A parabolic quantum dot with Rashba coupling and an exchange field

An electron in the continuum plane has H = ½π² + ½r² + 1.5(σ_xπ_y − σ_yπ_x) − 0.25σ_z, with π = p, Pauli matrices σ and ħ = m = e = 1. Enclose E, the lowest level with J = L_z + σ_z/2 = −3/2.

Bounds, including intermediate ones, are rounded outwards (lower ones down, upper ones up). Relative gaps and percentages come from the printed numbers.

With n₊ and n₋ circular quanta, L_z = n₊ − n₋ and the energy is 1 + n₊ + n₋ − 0.25σ_z. The coupling raises n₊ while turning ↑ to ↓, with the squared element 2.25(n₊ + 1), and raises n₋ while turning ↓ to ↑, with 2.25(n₋ + 1). The sector is a chain with energies aᵢ and bonds bᵢ from i to i + 1:
i | n₊, n₋, spin | aᵢ | bᵢ²
0 | 0, 1, ↓ | 2.25 | 4.5
1 | 0, 2, ↑ | 2.75 | 2.25
2 | 1, 2, ↓ | 4.25 | 6.75
3 | 1, 3, ↑ | 4.75 | 4.5
4 | 2, 3, ↓ | 6.25 | 9
5 | 2, 4, ↑ | 6.75 | 6.75
6 | 3, 4, ↓ | 8.25 | 11.25
7 | 3, 5, ↑ | 8.75 | 9
8 | 4, 5, ↓ | 10.25 | 13.5
9 | 4, 6, ↑ | 10.75 | 11.25
10 | 5, 6, ↓ | 12.25 | 15.75
11 | 5, 7, ↑ | 12.75 | 13.5

Read as a gauge field, the coupling costs 2.25, and the diamagnetic inequality gives H ≥ 1 − 2.25 − 0.25 = −1.5.

Cutting the chain gives upper bounds. For lower bounds, Cauchy–Schwarz trades each bond b of the tail for shifts −w and −b²/w of its two sites. If the tail then stays above ε, there are at most as many levels below ε as negative pivots dᵢ = aᵢ − ε − bᵢ²/dᵢ₊₁.

Keep 5 sites, with w alternating between 1.7 and 1.2 from b₄ on. Site 5 becomes 6.75 − 1.2 − 9/1.7 ≥ 0.255, and site 6 becomes 8.25 − 1.7 − 6.75/1.2 ≥ 0.925. Every two sites these rise by 0.68 and 0.13. At ε = −0.069:
  d₄ = 6.319 − 1.7 ≈ 4.619
  d₃ = 4.819 − 4.5/4.619 ≈ 3.844763
  d₂ = 4.319 − 6.75/3.844763 ≈ 2.563365
  d₁ = 2.819 − 2.25/2.563365 ≈ 1.941248
  d₀ = 2.319 − 4.5/1.941248 ≈ 0.00090
With no negative pivots, E ≥ −0.069. The plain cut at ε = −0.052 has
  d₄ = 6.302
  d₃ = 4.802 − 4.5/6.30 ≈ 4.088
  d₂ = 4.302 − 6.75/4.088 ≈ 2.6508
  d₁ = 2.802 − 2.25/2.6508 ≈ 1.9532
  d₀ = 2.302 − 4.5/1.9532 ≈ −0.0019
With one negative pivot, E ≤ −0.052.

Keep 10 sites, with w alternating between 1.2 and 1.4 from b₉ on. Site 10 becomes 12.25 − 1.4 − 11.25/1.2 ≥ 1.4750000, and site 11 becomes 12.75 − 1.2 − 15.75/1.4 ≥ 0.3000000. Every two sites these rise by 0.13 and 0.39. At ε = −0.0665795:
  d₉ = 10.8165795 − 1.2 ≈ 9.6165795
  d₈ = 10.3165795 − 13.5/9.6165795 ≈ 8.91275395
  d₇ = 8.8165795 − 9/8.91275395 ≈ 7.806790601
  d₆ = 8.3165795 − 11.25/7.806790601 ≈ 6.8755263739
  d₅ = 6.8165795 − 6.75/6.8755263739 ≈ 5.8348364838
  d₄ = 6.3165795 − 9/5.8348364838 ≈ 4.7741198227
  d₃ = 4.8165795 − 4.5/4.7741198227 ≈ 3.8739973766
  d₂ = 4.3165795 − 6.75/3.8739973766 ≈ 2.574193188
  d₁ = 2.8165795 − 2.25/2.574193188 ≈ 1.942519227
  d₀ = 2.3165795 − 4.5/1.942519227 ≈ 0.00000011
With no negative pivots, E ≥ −0.0665795. The plain cut at ε = −0.0665779 has
  d₉ = 10.8165779
  d₈ = 10.3165779 − 13.5/10.81658 ≈ 9.068494
  d₇ = 8.8165779 − 9/9.068494 ≈ 7.824131
  d₆ = 8.3165779 − 11.25/7.824131 ≈ 6.8787185
  d₅ = 6.8165779 − 6.75/6.8787185 ≈ 5.83529047
  d₄ = 6.3165779 − 9/5.83529047 ≈ 4.77423823
  d₃ = 4.8165779 − 4.5/4.77423823 ≈ 3.87401915
  d₂ = 4.3165779 − 6.75/3.87401915 ≈ 2.57420138
  d₁ = 2.8165779 − 2.25/2.57420138 ≈ 1.94252041
  d₀ = 2.3165779 − 4.5/1.94252041 ≈ −0.000000076
With one negative pivot, E ≤ −0.0665779.

In exact arithmetic, with gaps relative to the oscillator energy 1:
sites | first w | lower | upper | relative gap | seconds
1 | 2.5 | −0.3 | 2.3 | 2.6 | 0.03
2 | 1.2 | −0.26 | 0.37 | 0.63 | 0.04
3 | 1.9 | −0.10 | 0.11 | 0.21 | 0.04
4 | 1.2 | −0.086 | −0.020 | 0.066 | 0.04
5 | 1.7 | −0.069 | −0.052 | 0.017 | 0.04
6 | 1.2 | −0.0674 | −0.0639 | 0.0035 | 0.04
8 | 1.2 | −0.066597 | −0.066502 | 9.5e-5 | 0.05
10 | 1.2 | −0.0665795 | −0.0665779 | 1.6e-6 | 0.04
12 | 1.2 | −0.066579211 | −0.066579194 | 1.7e-8 | 0.05

The eigenstate's weights on sites 0 to 9 are about 0.3538, 0.4219, 0.1432, 0.0644, 0.0127, 0.0034, 4.8e-4, 8.9e-5, 1.0e-5 and 1.4e-6 (uncertified). They give ⟨σ_z⟩ ≈ −0.020. Second-order perturbation theory from site 0 gives 2.25 − 4.5/0.5 ≈ −6.750, which is below the best lower bound by 668% of 1.

The lowest level at six values of J:
J | without the coupling | lower | upper
3/2 | 1.75 | −0.12197 | −0.12196
1/2 | 0.75 | −0.55307 | −0.55306
−1/2 | 1.25 | −0.49522 | −0.49521
−3/2 | 2.25 | −0.06658 | −0.06657
−5/2 | 3.25 | 0.48120 | 0.48121
−7/2 | 4.25 | 1.09475 | 1.09476
Of these, J = 1/2 is the lowest.